Hydrogen in a hard sphere with a tetrahedral field and a transverse electric field

In atomic units and without spin, H = ½p² − 1/r + 0.1(x²z − y²z) + 0.4x in the continuum ball r < 3, with ψ = 0 at its wall. Enclose E, the lowest level with odd parity in y. Levels are counted within that sector.

Bounds are rounded outwards (lower ones and floors down, upper ones up). Gaps come from the printed numbers.

Split off U = 0.1(x²z − y²z) + 0.4x, which is at least −1.0395 − 1.2 = −2.2395 in the ball. The rest separates, and local energies bound its first levels:
level | orbital (m) | at least | with U = −2.2395
1 | 2p (1) | 0.481 | −1.759
2 | 3d (1) | 1.292 | −0.948
3 | 3d (2) | 1.292 | −0.948
4 | 4f (1) | 2.203 | −0.037
5 | 4f (2) | 2.203 | −0.037
6 | 4f (3) | 2.203 | −0.037
7 | 3p (1) | 2.516 | 0.276
8 | 5g (1) | 3.237 | 0.997
9 | 5g (2) | 3.237 | 0.997
10 | 5g (3) | 3.237 | 0.997
11 | 5g (4) | 3.237 | 0.997
12 | 4d (1) | 3.909 | 1.669

Try f = r(3 − r)Y(1, 1), where Y(ℓ, m) are normalized spherical harmonics with Condon–Shortley signs, taken real and going as sin mφ.
  (x²z − y²z)Y(1, 1) = r³[−(2√5/35)Y(2, 1) + (√210/105)Y(4, 3) + (√30/105)Y(4, 1)], and ⟨r³⟩ = 63/8.
  xY(1, 1) = r[−(√5/5)Y(2, 2)], and ⟨r⟩ = 15/8.
With ⟨½p²⟩ = 7/6 and ⟨1/r⟩ = 7/12, E ≤ 7/6 − 7/12 ≤ 0.584, and the variance is 0.6347. Temple's bound E ≥ ⟨H⟩ − variance/(ρ − ⟨H⟩) needs a floor ρ under level 2 but above ⟨H⟩, and −0.948 is too low.

To raise it, replace U by sU − 2.2395(1 − s), so that every level rises with s. A floor ρ for one level then stays valid at larger s. There, each negative root of (H − ρ)v = μ(H − ρ)²v in a basis gives a floor ρ + 1/μ for one of the levels below (Lehmann). With 455 polynomials, and each s chosen beforehand from their Ritz values:
s | floor used | new floors, from level 1 | seconds, given the matrices
0.25 | 1.669 for level 12 | −1.207, −0.397, −0.388, 0.516, 0.522, 0.523, 0.833, 1.551, 1.556, 1.556, 1.557 | 0.08
0.55 | 1.551 for level 8 | −0.567, 0.239, 0.280, 1.159, 1.188, 1.191, 1.492 | 0.08
0.65 | 1.492 for level 7 | −0.358, 0.445, 0.502, 1.369, 1.408, 1.413 | 0.07
1 | 1.369 for level 4 | 0.354, 1.148, 1.275 | 0.07
With ρ = 1.148 as the floor for level 2, the single function f gives about 0.5833 − 0.6347/0.5647, so E ≥ −0.6. Three orthogonal functions, each normalized, do better:
function | row of H | row of H² | coefficient
r(3 − r)Y(1, 1) | 0.583, 0.495, −0.346 | 0.9750, 3.0685, −0.8083 | 15
r(3 − r)(r − 15/8)Y(1, 1) | 0.495, 2.883, −0.161 | 3.0685, 15.4993, −1.1628 | −3
r²(3 − r)Y(2, 2) | −0.346, −0.161, 1.500 | −0.8083, −1.1628, 4.3375 | 1
That mixture has ⟨H⟩ ≈ 104.658/235 ≈ 0.445, ⟨H²⟩ ≈ 69.769/235 ≈ 0.2969 and variance 0.0989, so 0.30 ≤ E ≤ 0.45.

Lehmann's lower bound is Temple's for the best mixture. Here it and Ritz's upper bound use polynomials in r, x, y and z that vanish at the wall, and Δ ≈ 0.794 is the distance to level 2.
degree | functions | Lehmann from 1.148 | Ritz | gap/Δ | seconds, given the matrices
2 | 1 | −0.6 | 0.6 | 1.5 | 0.004
3 | 4 | 0.309 | 0.387 | 0.098 | 0.004
4 | 10 | 0.338 | 0.361 | 0.029 | 0.003
5 | 20 | 0.3467 | 0.3557 | 0.011 | 0.004
6 | 35 | 0.3523 | 0.3543 | 0.0025 | 0.005
8 | 84 | 0.354006 | 0.354043 | 4.7e-5 | 0.008
10 | 165 | 0.35403941 | 0.35404006 | 8.2e-7 | 0.02
The first floor, −0.948, is below E itself.

The best function has ⟨x²z − y²z⟩ ≈ −0.224 (f has 0) and ⟨x⟩ ≈ −0.552 (f has 0), and its largest weights are 0.8694 on Y(1, 1), 0.1174 on Y(2, 2), 0.0071 on Y(2, 1), 0.0042 on Y(3, 3) and 0.0012 on Y(4, 3) (uncertified).

Scaling the applied fields:
factor | steps in s | level 2's floor before | after | lower | upper
0.1 | 1 | 1.068 | 1.291 | 0.47991 | 0.47992
0.3 | 1 | 0.620 | 1.279 | 0.46927 | 0.46928
0.7 | 3 | −0.276 | 1.220 | 0.41741 | 0.41742
1 | 4 | −0.948 | 1.148 | 0.35403 | 0.35405
Factor 1.3 was skipped, as level 2's floor would lie barely above E.